The fourth [3,1]P° level of four electrons on a many-valley donor of charge 6, by projecting the repulsion

In an isotropic effective-mass model, four electrons with spin and valley labels are bound to a fixed charge Z = 6. In the continuum and in effective hartree, H = Σᵢ(pᵢ²/2 − 6/rᵢ) + Σᵢ<ⱼ 1/rᵢⱼ. The sector [3,1]P° has an orbital function of Young symmetry [3,1] (three electrons can share an orbital, but not four), L = 1 and odd parity, with multiplets at E₁ ≤ E₂ ≤ …. Enclose E₄.

Bounds and ranges are rounded outwards (lower ends down, upper ends up), with the blocks' levels rounded down. The shares kept and each step's gap come from the printed numbers.

Without repulsion the orbitals lie at −18/n², and [3,1]P° begins with 1s³2p at −58.5; 1s³3p at −56; 1s³4p at −55.125; 1s³5p at −54.72; 1s³6p at −54.5. So E₄ ≥ −54.72. As Z → ∞ the fourth level becomes 1s³5p. The hydrogenic Slater integrals of 1s³5p, in units of Z, are F⁰ = 5/8 for 1s²; F⁰ = 0.03949, G¹ = 0.002787 for 1s5p.

For a projector P on pair functions, Cauchy–Schwarz gives 1/r₁₂ ≥ P(P r₁₂ P)⁻¹P (Bazley). With a single function this replaces ⟨1/r₁₂⟩ by 1/⟨r₁₂⟩. At Z = 6 the six pairs of 1s³5p [3,1]P° are:
pair | number | ⟨1/r₁₂⟩ | ⟨r₁₂⟩ | share kept
1s² [2]S | 3 | F⁰ = 3.750 | 0.3646 | 73%
1s5p [1,1]P° | 2 | F⁰ − G¹/3 = 0.2314 | 6.091 | 71%
1s5p [2]P° | 1 | F⁰ + G¹/3 = 0.2425 | 6.089 | 68%
Summed over pairs, that keeps 8.72 of a repulsion of 12.0.

Let P cover all pairs from 1s, 2p–5p, so that an electron outside this set feels no repulsion. Lower all omitted orbitals of each l to the first of them, written for instance ≥6p (Fox). This comparison Hamiltonian splits into blocks. The inner block, with all four in the set, has 108 states, starting at −46.967, −46.254, −46.001 and −45.346. The others have infinitely degenerate levels. Here are the lowest few, one for each symmetry of the core, which is named by its largest component:
1s³ [3]S + ≥6p: −45.718 − 18/36 ≥ −46.218
1s²2p [2,1]P° + ≥2s: −35.450 − 18/4 ≥ −39.950
The first undercuts −45.346, so E₄ ≥ −46.218.

Next we add hydrogenic shells or compact orbitals r^(l+j) exp(−12r), j = 0, 1, …, whose one-electron levels are also replaced by lower bounds. Compact (1,1) means one s and one p in all. At each step E₄ lies above the lesser of the two block columns, and below full CI in the same orbitals, all verified in interval arithmetic. Gaps are relative to 10.994, the best CI energy's rise above −54.72, and times leave out the integrals and the other moves.
step | added | states | inner block's fourth level | lowest other block | CI | gap | seconds | other moves tried, and their gaps
1 | 1s, 2p–5p | 108 | −45.346 | [3]S + ≥6p at −46.218 | −41.216 | 45% | 0.1 | –
2 | 6p–7p | 348 | −45.902 | [3]S + ≥8p at −45.997 | −42.937 | 28% | 0.2 | compact (1,1): 31%
3 | compact (1,1) | 1120 | −44.635 | [3]S + ≥8p at −44.729 | −43.230 | 14% | 0.3 | 8p–9p: 27%
4 | compact (2,2,1) | 4424 | −44.132 | [3]S + ≥8p at −44.227 | −43.558 | 6.1% | 1.0 | 8p–9p: 13%
5 | compact (3,3,2,1) | 13542 | −43.958 | [3]S + ≥8p at −44.055 | −43.680 | 3.4% | 3.9 | 8p–9p: 5.2%
6 | compact (5,4,3,2) | 36918 | −43.891 | [3]S + ≥8p at −43.989 | −43.726 | 2.4% | 16 | 8p–9p: 2.5%
Step 2 moves the limiting block's ≥6p to ≥8p, worth 18(1/36 − 1/64) = 0.219, and the bound, now set by [3]S + ≥8p, gains 0.221. The block [3]S + ≥8p still limits the last step. Further shells weren't added, within the limits set on the ladder. Thus −43.989 ≤ E₄ ≤ −43.726, from step 6.

These diagnostics are uncertified, and use unrounded values. The last CI state's repulsion of 10.1 comes mainly from the pair symmetries below. The fourth column is the share that the projection misses in each step's own CI state. The last is how far the fourth inner level, whichever state that then is, falls if this symmetry's repulsion is dropped.
symmetry | pairs | repulsion | missed at steps 1–6 | fall
[2]S | 3.00 | 9.66 | 26%, 26%, 6.5%, 2.9%, 2.0%, 1.6% | 10.3
[1,1]P° | 2.00 | 0.259 | 28%, 1.4%, 1.0%, 0.70%, 0.45%, 0.31% | 0.327
[2]P° | 1.00 | 0.143 | 36%, 2.4%, 2.3%, 1.4%, 0.84%, 0.65% | 0.159
In all 0.15 is missed, 99% of it in [2]S pairs, against a last gap of 0.263 that includes a drop of 0.098 to the block [3]S + ≥8p. Traces aside, the CI state (in brackets, the inner block's) has 2.997 (2.997) s and 1.003 (1.002) p electrons, and in unscreened orbitals it includes 45% (44%) 1s³6p, 38% (40%) 1s³7p, 8.8% (7.0%) 1s³5p and 2.8% (2.9%) 1s³3p.

The [3,1]P° continuum starts at the lowest [3]S level of three electrons, which a separate calculation puts in [−43.56, −43.55]. So E₄ is bound by 0.16 to 0.44. Step 6's other eigenvalues put E₁ in [−44.903, −44.709], E₂ in [−44.228, −44.057] and E₃ in [−43.997, −43.831]. With the inner block's next level in place of its fourth, the best step gives only E₅ ≥ −43.989, which proves no gap above E₄.

Beyond first order, Δ = E₄ + (38/25)Z² − 1.99255Z lies in [−1.225, −0.961]. Projection and CI at other charges give:
Z = 4 (1s, 2p–7p + 14 compact): E₄ in [−17.510, −17.254], Δ in [−1.161, −0.904]
Z = 10 (1s, 2p–7p + 14 compact): E₄ in [−133.365, −133.029], Δ in [−1.291, −0.954]